Completing the square for a rounded linear potential in five dimensions

(a) A particle in five dimensions has H = −∇² + V with V = 2√(1 + r²) (ħ²/2m = 1). E₀ is its lowest energy with angular momentum ℓ = 1. Bound E₀ from below by factorizing H, and from above by a trial state.
(b) As in (a), with V = 4√(1 + r²).

Bounds are rounded outwards (lower ones down, upper ones up). Gaps, and the percentages by which bounds miss, come from the rounded numbers as printed.

(a) Writing ψ = rYf(r), with Y a spherical harmonic, makes f a radial function in 7 dimensions, with ∇²f = f″ + 6f′/r and weight r⁶. Put y = 1/√(1 + r²) ∈ (0, 1], so that y′ = −ry³, r² = 1/y² − 1 and V = 2/y.

For real W(r), integrating ‖f′ + Wf‖² by parts gives H = A†A + U, with A = d/dr + W and U = V + div W − W², where div W = W′ + 6W/r. As A†A ≥ 0, E₀ ≥ inf U, and a number lies under U if the difference can be written with no negative term.

With W = ary, U = 2/y − a² + 6ay + a²y² + ay³, and inf U is largest near a = 1.53. For W = 3ry/2,
  div W = 9y + 3y³/2 and W² = 9/4 − 9y²/4
  U = 2/y − 9/4 + 9y + 9y²/4 + 3y³/2
  y(U − 3399/500) = 2 − 1131y/125 + 9y² + 9y³/4 + 3y⁴/2 = y(y − 2/5)²(69/20 + 3y/2) + (288/25)(y − 5/12)² ≥ 0
so E₀ ≥ 3399/500 > 6.79.

With W = r(ay + by²), U = 2/y − a² + (6a − 2ab)y + (a² − b² + 5b)y² + (2ab + a)y³ + (b² + 2b)y⁴, and inf U is largest near a = 2.10 and b = −1.39. For W = r(2y − 5y²/4),
  div W = 12y − 25y²/4 + 2y³ − 5y⁴/2 and W² = 4 − 5y − 39y²/16 + 5y³ − 25y⁴/16
  U = 2/y − 4 + 17y − 61y²/16 − 3y³ − 15y⁴/16
  y(U − 174/25) = 2 − 274y/25 + 17y² − 61y³/16 − 3y⁴ − 15y⁵/16 = (y − 2/5)²[(1 − y)(227/20 + 75y/16 + 15y²/16) + 3631/5600] + (1521/5600)(y − 106/195)² ≥ 0
so E₀ ≥ 174/25 = 6.96.

Upper bound. The mean energy of any trial state is at least E₀. Take f = φ = y⁵, so that f′/φ = −5ry². Averaging over the normalized φ², ⟨yⁿ⁺²⟩/⟨yⁿ⟩ = (n + 3)/(n + 10) and ⟨y⟩ = 512/(315π) (a ratio of beta functions), so ⟨1/y⟩ = 256/(35π), ⟨y²⟩ = 3/10 and ⟨y⁴⟩ = 1/8. Then
  kinetic = ⟨25y² − 25y⁴⟩ = 15/2 − 25/8 = 35/8
  potential = ⟨2/y⟩ = 512/(35π)
and E₀ ≤ 35/8 + 512/(35π) < 9.04.

So 6.96 ≤ E₀ ≤ 9.04, a gap of 40% of the height above the bottom of the well (5.19). Numerically (uncertified) E₀ ≈ 7.193. On the same scale the lower bounds 6.79 and 6.96 miss it by 7.8% and 4.5%, and the upper by 36%. In the numerical state, and for the last W, ⟨A†A⟩ makes up 12% of E₀ − 174/25 and ⟨U − 174/25⟩ the other 88%.

(b) Put y = 1/√(1 + r²) ∈ (0, 1], so that y′ = −ry³, r² = 1/y² − 1 and V = 4/y.

With W = ary, U = 4/y − a² + 6ay + a²y² + ay³, and inf U is largest near a = 1.97. For W = 2ry,
  div W = 12y + 2y³ and W² = 4 − 4y²
  U = 4/y − 4 + 12y + 4y² + 2y³
  y(U − 56/5) = 4 − 76y/5 + 12y² + 4y³ + 2y⁴ = (y − 1/2)²(111/10 + 6y + 2y²) + (32/5)(y − 7/16)² ≥ 0
so E₀ ≥ 56/5 = 11.2.

With W = r(ay + by²), U = 4/y − a² + (6a − 2ab)y + (a² − b² + 5b)y² + (2ab + a)y³ + (b² + 2b)y⁴, and inf U is largest near a = 2.84 and b = −1.76. For W = r(17y/6 − 5y²/3),
  div W = 17y − 25y²/3 + 17y³/6 − 10y⁴/3 and W² = 289/36 − 85y/9 − 21y²/4 + 85y³/9 − 25y⁴/9
  U = 4/y − 289/36 + 238y/9 − 37y²/12 − 119y³/18 − 5y⁴/9
  y(U − 287/25) = 4 − 17557y/900 + 238y²/9 − 37y³/12 − 119y⁴/18 − 5y⁵/9 = (y − 9/20)²[(1 − y)(1363/80 + 23y/3 + 5y²/9) + 623/288] + (1/4)(y − 2/3)² + 431/576000 + 1087y/288000 ≥ 0
so E₀ ≥ 287/25 = 11.48.

Upper bound. Take f = φ = y⁵, so that f′/φ = −5ry². Averaging over the normalized φ², ⟨yⁿ⁺²⟩/⟨yⁿ⟩ = (n + 3)/(n + 10) and ⟨y⟩ = 512/(315π) (a ratio of beta functions), so ⟨1/y⟩ = 256/(35π), ⟨y²⟩ = 3/10 and ⟨y⁴⟩ = 1/8. Then
  kinetic = ⟨25y² − 25y⁴⟩ = 15/2 − 25/8 = 35/8
  potential = ⟨4/y⟩ = 1024/(35π)
and E₀ ≤ 35/8 + 1024/(35π) < 13.69.

So 11.48 ≤ E₀ ≤ 13.69, a gap of 28% of the height above the bottom of the well (7.79). Numerically (uncertified) E₀ ≈ 11.794. On the same scale the lower bounds 11.20 and 11.48 miss it by 7.6% and 4.0%, and the upper by 24%. In the numerical state, and for the last W, ⟨A†A⟩ makes up 7% of E₀ − 287/25 and ⟨U − 287/25⟩ the other 93%.